Raising a 2-RDM bound without knowing the answer: 7 electrons in 7 orbitals of the radical CB[NH] with its B–N–H8 angle at 180°

The radical CH₅BN (SMILES CB[NH]), with its B–N–H8 angle set to 180°. Its heavy atoms lie in the xy plane. Bond lengths in Å: B–N 1.31; N–H8 0.99. We keep 7 electrons in 7 localized ROHF/6-31G* orbitals of the doublet, and freeze the other 16. Filled in the mean field: 1 = σ(B–N), 2 = σ(N–H8), 3 = πz(B–N). Half filled: 4 = p(N). Empty: 5 = πz*(B–N), 6 = σ*(N–H8), 7 = σ*(B–N).

H = Σ h_pq E_pq + ½ Σ (pq|rs)(E_pq E_rs − δ_qr E_ps), where E_pq = a_p†a_q + b_p†b_q, and a and b annihilate up and down electrons. Our bounds are for this finite model, defined by these rounded integrals, with h_pq = h_qp, (pq|rs) = (qp|rs) = (rs|pq) and all others zero. Repulsion integrals under 15 were replaced by their mean field. All energies are in millihartree.
h11 = −4384, h22 = −4150, h33 = −3663, h44 = −3690, h55 = −2380, h66 = −2886, h77 = −2532, h12 = −192, h14 = 1, h16 = 93, h17 = 626, h26 = −671, h27 = −39, h35 = 606, h47 = −2, h67 = −45
(11|11) = 801, (11|22) = 469, (11|33) = 597, (11|44) = 591, (11|55) = 463, (11|66) = 444, (11|77) = 641, (22|22) = 785, (22|33) = 522, (22|44) = 556, (22|55) = 331, (22|66) = 697, (22|77) = 397, (33|33) = 581, (33|44) = 539, (33|55) = 410, (33|66) = 471, (33|77) = 497, (44|44) = 619, (44|55) = 376, (44|66) = 498, (44|77) = 488, (55|55) = 466, (55|66) = 304, (55|77) = 462, (66|66) = 694, (66|77) = 375, (77|77) = 578
(13|13) = 89, (14|14) = 76, (15|15) = 19, (16|16) = 25, (17|17) = 125, (23|23) = 45, (24|24) = 56, (25|25) = 17, (26|26) = 168, (34|34) = 27, (35|35) = 85, (36|36) = 21, (37|37) = 28, (46|46) = 26, (47|47) = 24, (57|57) = 42
(11|12) = −16, (11|16) = −74, (11|17) = −120, (11|26) = 129, (11|35) = −72, (11|67) = 45, (22|12) = 21, (22|16) = 30, (22|17) = −102, (22|26) = 70, (22|27) = 39, (22|35) = −136, (22|67) = 36, (33|12) = 18, (33|16) = −16, (33|17) = −104, (33|26) = 124, (33|35) = −106, (33|67) = 29, (44|12) = 24, (44|17) = −126, (44|26) = 136, (44|35) = −109, (44|67) = 32, (55|16) = −25, (55|26) = 70, (55|27) = −16, (55|35) = 19, (66|16) = 26, (66|17) = −100, (66|27) = 32, (66|35) = −118, (66|67) = 35, (77|12) = −15, (77|16) = −55, (77|17) = −57, (77|26) = 104, (77|35) = −26, (77|67) = 33
(12|26) = 19, (12|35) = −18, (13|23) = 34, (13|25) = −25, (13|36) = 16, (13|37) = −17, (13|56) = −15, (13|57) = 46, (14|24) = 39, (14|46) = 21, (14|47) = −33, (15|37) = 22, (16|26) = −16, (17|26) = −48, (17|27) = −16, (17|35) = 78, (17|67) = −30, (23|25) = −26, (23|36) = 26, (23|56) = −17, (24|46) = 32, (25|36) = −16, (26|35) = −46, (26|67) = 21

We want a good lower bound on the energy E of the lowest doublet, and will compare with a trial state only at the end. The variational 2-RDM (two-electron reduced density matrix) lower bound, or bootstrap, is a semidefinite program. Its unknowns are the one- and two-body moments (expectation values), and it minimizes ⟨H⟩ under conditions that the true state meets. The moments that it finds, the minimizer, need not be those of any state. They can be taken real, and averaged over spin rotations and the changes of orbitals' signs that leave H unchanged. For an open shell, averaging over rotations makes the program smaller but the bound weaker. We start with the sum rules ⟨N⟩ = 7, ⟨E_pq N⟩ = 7⟨E_pq⟩ and ⟨S²⟩ = ¾, and with ⟨O†O⟩ ≥ 0 for every O that removes two electrons (the P condition), adds two (Q) or moves one (G). At each step we try further conditions, going on to larger ones, up to a limit, if none gains much. We shortlist them by their results, and from that list keep the cheapest that gains at least half as much as the best.

For orbital 1, say, α1 = a1†a1, β1 = b1†b1, α1′ = 1 − α1, n1 = E11, m1 = 2 − n1, q1 = n1 − 1, S1 is its spin, and s1 projects on single occupation. Numbers are computed in floating point unless they are called proved. Proved bounds are rounded outwards. Unproved energies and gains can be off by 1 in their last digit, as we round them so that they add up. Working uses the printed numbers, an expectation value given without working uses the unrounded moments, and a 0 may be a small number rounded.

Step 1. P, Q and G give −16677.636. We show a few of the moments, rounded, in units of 10⁻⁴.
moment | meaning | minimizer
m3 | holes in πz(B–N) | 298
n5 | electrons in πz*(B–N) | 270
n6 | electrons in σ*(N–H8) | 220
m3n5 | holes in πz(B–N) times electrons in πz*(B–N) | 441
m2n6 | holes in σ(N–H8) times electrons in σ*(N–H8) | 424
m1n7 | holes in σ(B–N) times electrons in σ*(B–N) | 250
S3·S5 | spin correlation of πz(B–N) and πz*(B–N) | −55
S3·S4 | spin correlation of πz(B–N) and p(N) | 50
S1·S4 | spin correlation of σ(B–N) and p(N) | −36
E62² | a pair from σ(N–H8) to σ*(N–H8) | −1794
E53² | a pair from πz(B–N) to πz*(B–N) | −1694
E71E53 | electrons from σ(B–N) to σ*(B–N) and from πz(B–N) to πz*(B–N) | −1402

Erdahl's T1 condition is ⟨O†O + OO†⟩ ≥ 0 for any sum O of products of three annihilators. The three-body terms cancel. T2 is like T1, but for products of a creator followed by two annihilators. The negative eigenvalues of the whole T1 matrix, over spin orbitals, add up to −1697 in those units, with most weight on products of the orbitals 246 (10%), 147 (9%), 345 (8%) and 126 (5%). Those of T2 add up to −7629, led by 6†46 (3%), 2†26 (3%), 6†26 (3%) and 2†24 (2%).

To find the numbered tests, we scan thousands of simple inequalities at the minimizer, and pick a few that it breaks, favouring short ones with a large estimated gain.

(1) X = β4 + α5 − α3′ takes integer values, so X(X − 1) ≥ 0.
⟨½X(X − 1)⟩ = ⟨α3′ − α3′β4 − α3′α5 + β4α5⟩ = 149 − 103 − 129 + 52 = −31, which is impossible.

(2) This tests the amplitude for moving an electron from σ(B–N) to σ*(B–N) with the T2 operators u = b7†a1a7, v = b5†a1a5 and w = b4†a4a7, writing (u,v) for ⟨u†v + vu†⟩.
(u,u) = ⟨α1α7β7′ + α1′α7′β7⟩ = ⟨α7 − α1′α7 + α1′β7 − α7β7⟩ = 74 − 71 + 54 − 58 = −1, which is already impossible
(v,v) = ⟨α1α5β5′ + α1′α5′β5⟩ = ⟨α5 − α1′α5 + α1′β5 − α5β5⟩ = 135 − 20 + 30 − 84 = 61
(w,w) = ⟨α4β4′α7 + α4′β4α7′⟩ = ⟨β4 − α4β4 + α4α7 − β4α7⟩ = 5014 − 44 + 34 − 45 = 4959
(u,v) = ⟨−a5†b7†b5a7⟩ = −14
(u,w) = ⟨−a4†b7†b4a1⟩ = −322
(v,w) = 0
For O = 20u + 4v + w, (O,O) = 400(−1) + 16(61) + 4959 + 160(−14) + 40(−322) + 8(0) = −9585, which is impossible.

T2′ extends T2 by letting each of its two squares add its own single annihilators, on any of the same orbitals, to O. Three sets in braces give the orbitals for each of O's three factors. Doublet or quartet limits O to that spin. We can ask that a few orbitals have a positive reduced density matrix, with only the electron numbers and spins that the other orbitals can complete. Its higher moments are new unknowns, shared with any other condition on those orbitals.
A condition's cost is its number of Lagrange multipliers: one for an equation or inequality, and r(r + 1)/2 for each spin block with r rows, which makes 3724 for P, Q and G. Its least eigenvalue is that of its matrix at the current minimizer, in the moments' units, with a row for each distinct product of operators. Its gain is the rise in the bound when we add it and solve again. A density matrix has a row for each allowed state. Higher moments are chosen to make the least eigenvalue as large as possible, even where kept conditions share them.
To search for good orbitals for a type of condition, we estimate the gains of many choices, solve with up to three of the most promising, and list the best. Other candidates may just take the orbitals of a numbered test. In all we solve with 12 conditions, and list 7.
condition | cost | least eigenvalue | gain
(1) alone | 1 | – | 0.192
(2) with any coefficients | 6 | −24 | 0.935
T1 on {4}{2,6}{2,6,7} | 42 | −50 | 0.938
T2′ on {4}†{2,6}{2,6} | 56 | −43 | 0.536
density matrix of {1,4,7} | 105 | −2.8 | 1.392
quartet T2 on {2,6,7}†{1,6,7}{2,6,7} | 171 | −32 | 1.591
density matrices of {1,4,7} and {2,4,6} | 210 | −5.4 | 2.727
We keep the density matrix of {1,4,7}, and the bound rises to −16676.244.

Step 2. From here on we mostly pick moments that have changed a lot, or that a test below depends on.
moment | meaning | last minimizer | minimizer
S1·S4 | spin correlation of σ(B–N) and p(N) | −36 | −10
S4·S5 | spin correlation of p(N) and πz*(B–N) | 34 | 5
S4·S6 | spin correlation of p(N) and σ*(N–H8) | −29 | −38
E42E64 | electrons from σ(N–H8) to p(N) and from p(N) to σ*(N–H8) | −919 | −929
E51E73 | electrons from σ(B–N) to πz*(B–N) and from πz(B–N) to σ*(B–N) | 42 | −208

The negative eigenvalues of T1 add up to −1400, led by 246 (12%), 345 (8%), 147 (7%) and 126 (7%). Those of T2 add up to −6310, led by 6†46 (5%), 4†26 (3%), 6†26 (3%) and 2†26 (3%).

(3) This tests the amplitude for moving an electron from σ(N–H8) to σ*(N–H8) with the T2 operators u = b2†a2b4, v = b2†a4b6 and w = a6†a2a4.
(u,u) = ⟨α2β2′β4 + α2′β2β4′⟩ = ⟨α2′ − α2′β2′ − α2′β4 + β2′β4⟩ = 109 − 104 − 59 + 52 = −2, which is already impossible
(v,v) = ⟨β2′α4β6 + β2α4′β6′⟩ = ⟨1 − β2′ − α4 − β6 + β2′α4 + β2′β6 + α4β6⟩ = 10000 − 109 − 5021 − 112 + 59 + 108 + 70 = 4995
(w,w) = ⟨α2α4α6′ + α2′α4′α6⟩ = ⟨α4 − α2′α4 + α2′α6 − α4α6⟩ = 5021 − 52 + 108 − 45 = 5032
(u,v) = ⟨a4†b6†b4a2⟩ = −322
(u,w) = ⟨a6†b4†b2a4⟩ = −322
(v,w) = ⟨−a6†b6†b2a2⟩ = 892
For O = 18u + v + w, (O,O) = 324(−2) + 4995 + 5032 + 36(−322) + 36(−322) + 2(892) = −12021, which is impossible.

(4) The spin of σ*(N–H8) can't pair fully with σ(N–H8) and p(N) at once. They have spin j ≤ 1, and its product with a spin ½ is at least −(j + 1)/2. So S6·(S2 + S4) ≥ −s6.
⟨s6 + S2·S6 + S4·S6⟩ = 9 + (−5) + (−38) = −34, which is impossible.

Braces limit O to some orbitals.
We solve with 12 conditions, and list 7.
condition | cost | least eigenvalue | gain
(4) alone | 1 | – | 0.191
T2 on {2,6}†{4}{2,6} | 46 | −67 | 1.240
quartet T2 on {2,6}†{1,6,7}{2,6,7} | 78 | −19 | 0.834
density matrix of {2,4,6} | 105 | −5.4 | 1.335
T2′ on {2,6}†{4}{2,6} | 115 | −68 | 1.242
doublet T1 on {2,3,6}{2,4,6}{2,5,6} | 406 | −49 | 1.623
T2 on {2,4,6} | 423 | −68 | 1.246
We keep T2 on {2,6}†{4}{2,6}, and the bound rises to −16675.004.

Step 3.
moment | meaning | last minimizer | minimizer
q4n5 | excess electrons in p(N) times electrons in πz*(B–N) | −10 | −19
S3·S4 | spin correlation of πz(B–N) and p(N) | 60 | 70
S4·S5 | spin correlation of p(N) and πz*(B–N) | 5 | −21
S4·S6 | spin correlation of p(N) and σ*(N–H8) | −38 | −15
E21 | an electron from σ(B–N) to σ(N–H8) | 17 | 25

The negative eigenvalues of T1 add up to −1136, led by 345 (9%), 147 (8%), 246 (8%) and 347 (5%). Those of T2 add up to −4958, led by 6†46 (3%), 1†26 (3%), 4†26 (2%) and 6†17 (2%).

(5) This tests the spins and occupations of πz(B–N), p(N) and πz*(B–N) with the T1 operators u = a3b4a5 and v = b3a4a5.
(u,u) = ⟨α3β4α5 + α3′β4′α5′⟩ = ⟨α3′ − α3′β4 − α3′α5 + β4α5⟩ = 159 − 109 − 128 + 72 = −6, which is already impossible
(v,v) = ⟨β3α4α5 + β3′α4′α5′⟩ = ⟨β3′ − β3′α4 − β3′α5 + α4α5⟩ = 159 − 109 − 95 + 59 = 14
(u,v) = ⟨−a3†b4†b3a4⟩ = 47
For O = u − v, (O,O) = −6 + 14 − 2(47) = −86, which is impossible.

(6) The spin of p(N) can couple to πz(B–N) only while that holds one electron, and S3·S4 is −¾ in a singlet and ¼ in a triplet. So S3·S4 ≤ ¼ s3.
⟨¼ s3 − S3·S4⟩ = ¼(139) − 70 ≈ −35, which is impossible.

We solve with 16 conditions, and list 8.
condition | cost | least eigenvalue | gain
(6) alone | 1 | – | 0.156
(6) for every choice of orbitals | 42 | – | 0.156
density matrix of {3,4,5} | 105 | −5.2 | 0.457
T2′ on {1,2,6}†{4}{2,6} | 231 | −31 | 0.856
doublet T1 on {4}{1,3,5,7}{1,5,6,7} | 276 | −50 | 1.448
T1 on {4}{1,5,7}{1,3,5,6,7} | 276 | −50 | 1.505
quartet T2 on {1,2,6,7}†{1,4,6,7}{2,4,6,7} | 820 | −36 | 1.069
density matrix of {1,2,6,7} | 943 | −0.85 | 2.404
We keep T1 on {4}{1,5,7}{1,3,5,6,7}, and the bound rises to −16673.499.

Step 4.
moment | meaning | last minimizer | minimizer
m3q4 | holes in πz(B–N) times excess electrons in p(N) | 23 | 52
S3·S4 | spin correlation of πz(B–N) and p(N) | 70 | 13
S3·S6 | spin correlation of πz(B–N) and σ*(N–H8) | 9 | 20
S4·S5 | spin correlation of p(N) and πz*(B–N) | −21 | 1
E21 | an electron from σ(B–N) to σ(N–H8) | 25 | 38

The negative eigenvalues of T1 add up to −762, led by 246 (9%), 157 (8%), 267 (6%) and 126 (5%). Those of T2 add up to −3417, led by 1†26 (4%), 2†26 (3%), 6†26 (3%) and 3†17 (3%).

(7) X = α4 + β4 + α5 − α3′ − β3′ takes integer values, so X(X − 1) ≥ 0.
⟨½X(X − 1)⟩ = ⟨α3′ + β3′ + α3′β3′ − α3′α4 − β3′α4 − α3′β4 − β3′β4 − α3′α5 − β3′α5 + α4β4 + α4α5 + β4α5⟩ = 161 + 161 + 87 − 89 − 98 − 98 − 89 − 125 − 95 + 22 + 74 + 73 = −16, which is impossible.

(8) The spin of πz(B–N) can couple to σ*(N–H8) only while that holds one electron. So S3·S6 ≤ ¼ s6.
⟨¼ s6 − S3·S6⟩ = ¼(43) − 20 = −9.25, which is impossible.

We solve with 11 conditions, and list 8.
condition | cost | least eigenvalue | gain
(7) alone | 1 | – | 0.033
density matrix of {3,6} | 15 | −4.5 | 0.024
(8) for every choice of orbitals | 42 | – | 0.024
T1 on {1,7}{1,2,6}{2,6,7} | 181 | −18 | 0.712
quartet T2 on {1,2,6,7} | 300 | −18 | 0.391
density matrices of {1,2,6}, {2,3,6} and {2,6,7} | 315 | −1.4 | 0.621
density matrix of {1,2,6,7} | 943 | −0.64 | 1.684
T2′ on {1,2,6,7}†{4}{1,2,6,7} | 1039 | −40 | 1.046
We keep the density matrix of {1,2,6,7}, and the bound rises to −16671.815.

Step 5.
moment | meaning | last minimizer | minimizer
n7 | electrons in σ*(B–N) | 135 | 124
m1m2 | holes in σ(B–N) times holes in σ(N–H8) | 76 | 37
m1n6 | holes in σ(B–N) times electrons in σ*(N–H8) | 102 | 55
S2·S7 | spin correlation of σ(N–H8) and σ*(B–N) | 1 | −2
E52E63 | electrons from σ(N–H8) to πz*(B–N) and from πz(B–N) to σ*(N–H8) | 357 | 159

The negative eigenvalues of T1 add up to −547, led by 236 (13%), 246 (11%), 157 (8%) and 267 (5%). Those of T2 add up to −2469, led by 5†26 (4%), 6†46 (3%), 6†26 (3%) and 6†36 (3%).

(9) While σ*(B–N) holds one electron, the other orbitals have spin 0 or 1, to make ½ in all. Then S7·S = ½(S² + S7² − (S − S7)²) is ¾ or −¼. So S7·S ≥ −¼ s7.
⟨S7·S⟩ = ⟨¾ s7 + S1·S7 + S2·S7 + S3·S7 + S4·S7 + S5·S7 + S6·S7⟩ = ¾(59) + (−26) + (−2) + 13 + (−8) + (−37) + (−12) = −27.75
⟨¼ s7 + S7·S⟩ = ¼(59) + (−27.75) = −13, which is impossible.

We solve with 15 conditions, and list 8.
condition | cost | least eigenvalue | gain
(9) alone | 1 | – | 0.050
(9) for every choice of orbitals | 7 | – | 0.051
density matrix of {2,3,6} | 105 | −2.5 | 0.346
density matrices of {1,3,6}, {2,3,6}, {3,5,6} and {3,6,7} | 420 | −2.6 | 0.469
T2′ on {1,2,6,7}†{4}{1,2,6,7} | 1039 | −39 | 1.179
doublet T1 on {1,2,7}{3,6,7}{1,2,3,5,6} | 1431 | −28 | 0.907
quartet T2 on {1,2,5,6,7}†{4,5}{1,2,3,5,6,7} | 1540 | −15 | 0.628
T1 on {3,5,6}{1,2,3,7}{1,3,6,7} | 1621 | −30 | 0.889
We keep T2′ on {1,2,6,7}†{4}{1,2,6,7}, and the bound rises to −16670.636.

Step 6.
moment | meaning | last minimizer | minimizer
n6 | electrons in σ*(N–H8) | 224 | 217
m2m3 | holes in σ(N–H8) times holes in πz(B–N) | 110 | 99
S1·S2 | spin correlation of σ(B–N) and σ(N–H8) | −16 | −5
S6·S7 | spin correlation of σ*(N–H8) and σ*(B–N) | −12 | −2
E51² | a pair from σ(B–N) to πz*(B–N) | −146 | −224

The negative eigenvalues of T1 add up to −532, led by 236 (11%), 246 (7%), 157 (6%) and 356 (6%).

(10) This tests the amplitude for moving two electrons from σ(N–H8) and πz*(B–N) to πz(B–N) and σ*(N–H8) with the T1 operators u = a2b3a6, v = b2a3a6 and w = a2b2a5.
(u,u) = ⟨α2β3α6 + α2′β3′α6′⟩ = ⟨α6 + α2′β3′ − α2′α6 − β3′α6⟩ = 108 + 25 − 93 − 42 = −2, which is already impossible
(v,v) = ⟨β2α3α6 + β2′α3′α6′⟩ = ⟨α6 + β2′α3′ − β2′α6 − α3′α6⟩ = 108 + 25 − 88 − 24 = 21
(w,w) = ⟨α2β2α5 + α2′β2′α5′⟩ = ⟨α5 + α2′β2′ − α2′α5 − β2′α5⟩ = 128 + 77 − 12 − 15 = 178
(u,v) = ⟨−a2†b3†b2a3⟩ = 0
(u,w) = ⟨a6†b3†b2a5⟩ = 32
(v,w) = ⟨−a3†a6†a5a2⟩ = −58
For O = 3u − 2v − w, (O,O) = 9(−2) + 4(21) + 178 − 12(0) − 6(32) + 4(−58) = −180, which is impossible.

We solve with 7 conditions, and list 5.
condition | cost | least eigenvalue | gain
T1 on {2,3,5,6} | 220 | −21 | 0.177
density matrices of {1,3,7}, {2,3,6} and {2,5,6} | 315 | −1.8 | 0.662
density matrix of {2,3,5,6} | 943 | −0.54 | 0.585
doublet T1 on {1,2,7}{1,3,5,6,7}{2,3,5,6,7} | 1953 | −24 | 0.968
T1 on {1,2,7}{1,3,5,6,7}{2,3,5,6,7} | 2143 | −24 | 0.968
We keep the density matrices of {1,3,7}, {2,3,6} and {2,5,6}, and the bound rises to −16669.974.

Step 7.
moment | meaning | last minimizer | minimizer
m3n6 | holes in πz(B–N) times electrons in σ*(N–H8) | 132 | 81
S3·S6 | spin correlation of πz(B–N) and σ*(N–H8) | 26 | 11
E51² | a pair from σ(B–N) to πz*(B–N) | −224 | −297
E61² | a pair from σ(B–N) to σ*(N–H8) | −217 | −261
E32E65 | electrons from σ(N–H8) to πz(B–N) and from πz*(B–N) to σ*(N–H8) | 180 | 191

The negative eigenvalues of T1 add up to −320, led by 157 (8%), 246 (7%), 345 (7%) and 135 (6%). Those of T2 add up to −1341, led by 5†35 (4%), 5†15 (3%), 3†26 (2%) and 5†56 (2%).

(11) This tests the amplitude for moving two electrons from σ(N–H8) and πz*(B–N) to πz(B–N) and σ*(N–H8) with the T2 operators u = a3†a2a6, v = b3†b2a6, w = b5†a6b6 and x = b6†b5a6.
(u,u) = ⟨α2α3′α6 + α2′α3α6′⟩ = ⟨α2′ − α2′α3′ − α2′α6 + α3′α6⟩ = 10
(v,v) = ⟨β2β3′α6 + β2′β3α6′⟩ = ⟨β2′ − β2′β3′ − β2′α6 + β3′α6⟩ = 23
(w,w) = ⟨β5′α6β6 + β5α6′β6′⟩ = ⟨β5 − β5α6 − β5β6 + α6β6⟩ = 172
(x,x) = ⟨β5α6β6′ + β5′α6′β6⟩ = ⟨β6 + β5α6 − β5β6 − α6β6⟩ = 33
(u,v) = ⟨a2†b3†b2a3⟩ = 4
(u,w) = ⟨−a3†b6†b5a2⟩ = −36
(u,x) = ⟨a2†b6†b5a3⟩ = 9
(v,w) = ⟨−b3†b6†b5b2⟩ = −59
(v,x) = ⟨b2†b6†b5b3⟩ = 6
(w,x) = 0
For O = 2u + 2v + w − x, (O,O) = 4(10) + 4(23) + 172 + 33 + 8(4) + 4(−36) − 4(9) + 4(−59) − 4(6) − 2(0) = −71, which is impossible.

We solve with 11 conditions, and list 8.
condition | cost | least eigenvalue | gain
(11) alone | 1 | – | 0.056
density matrix of {1,3,5} | 105 | −0.33 | 0.034
density matrix of {2,3,5,6} | 943 | −0.29 | 0.322
quartet T2 on {1,2,3,4,6,7}†{1,4,5,7}{3,4,5,7} | 1830 | −4.5 | 0.014
density matrices of {1,3,5,7} and {2,3,5,6} | 1886 | −0.29 | 0.485
doublet T1 on {1,2,7}{1,3,5,6,7}{2,3,5,6,7} | 1953 | −11 | 0.488
quartet T2 on {2,3,5,7}†{1,2,3,4,5,7}{2,3,4,5,6,7} | 3570 | −7.0 | 0.082
all of T1 | 6958 | −16 | 0.875
We keep the density matrices of {1,3,5,7} and {2,3,5,6}, and the bound rises to −16669.489.

We stop here, at our limit of seven steps.

How much is still missing? The bound has risen by 8.147, while the sum of T2's negative eigenvalues, in units of 10⁻³, has gone from −763 to −118. But that sum can't see what T2 itself misses, so a small one doesn't mean a small gap. To know, we need an upper bound.
A configuration lists the number of electrons in each orbital. The upper bound comes from a trial state, here the lowest doublet eigenvector, at −16667.218. Its main configurations, with their weights rounded down, are 2221000 97.0%, 2021020 0.67%, 2201200 0.66%, 1211101 0.44%, 2211100 0.20%, 0221002 0.18%. So the gap was 10.418 and is now 2.271, with 78% of it closed.

These seven additions cost 4610. Leaving out each addition in turn would lose 0.038, 0.000, 0.608, 1.915, 0.895, 0.000 and 0.485. So the density matrices of {1,3,7}, {2,3,6} and {2,5,6}, for one, could now be dropped. For comparison, P, Q and G would leave 3.011 with all of T1 at a cost of 6958, or 0.283 with all of T2′ at a cost of 74781.

For the member of the multiplet with Sz = S, which S₊ annihilates, instead of the average over rotations, P, Q and G alone would cost 10675 and leave an energy gap of 4.576.

For the conditions that we kept, the Lagrange multipliers write H as a constant plus terms with nonnegative expectation values (a sum-of-squares certificate, too long to print). Rounding them and the trial state, checking in exact arithmetic and rounding the result outwards proves −16669.490 ≤ E ≤ −16667.218.
Evaluating the certificate in the trial state shows where the remaining gap is, rounded so as to add up: 0.059 in P, 0.103 in Q, 0.780 in G, 0.004 in the density matrix of {1,4,7}, 0.149 in T1 on {4}{1,5,7}{1,3,5,6,7}, 0.166 in the density matrix of {1,2,6,7}, 0.439 in T2′ on {1,2,6,7}†{4}{1,2,6,7}, 0.057 in the density matrices of {1,3,7}, {2,3,6} and {2,5,6} and 0.514 in the density matrices of {1,3,5,7} and {2,3,5,6}. The other condition has under 0.001.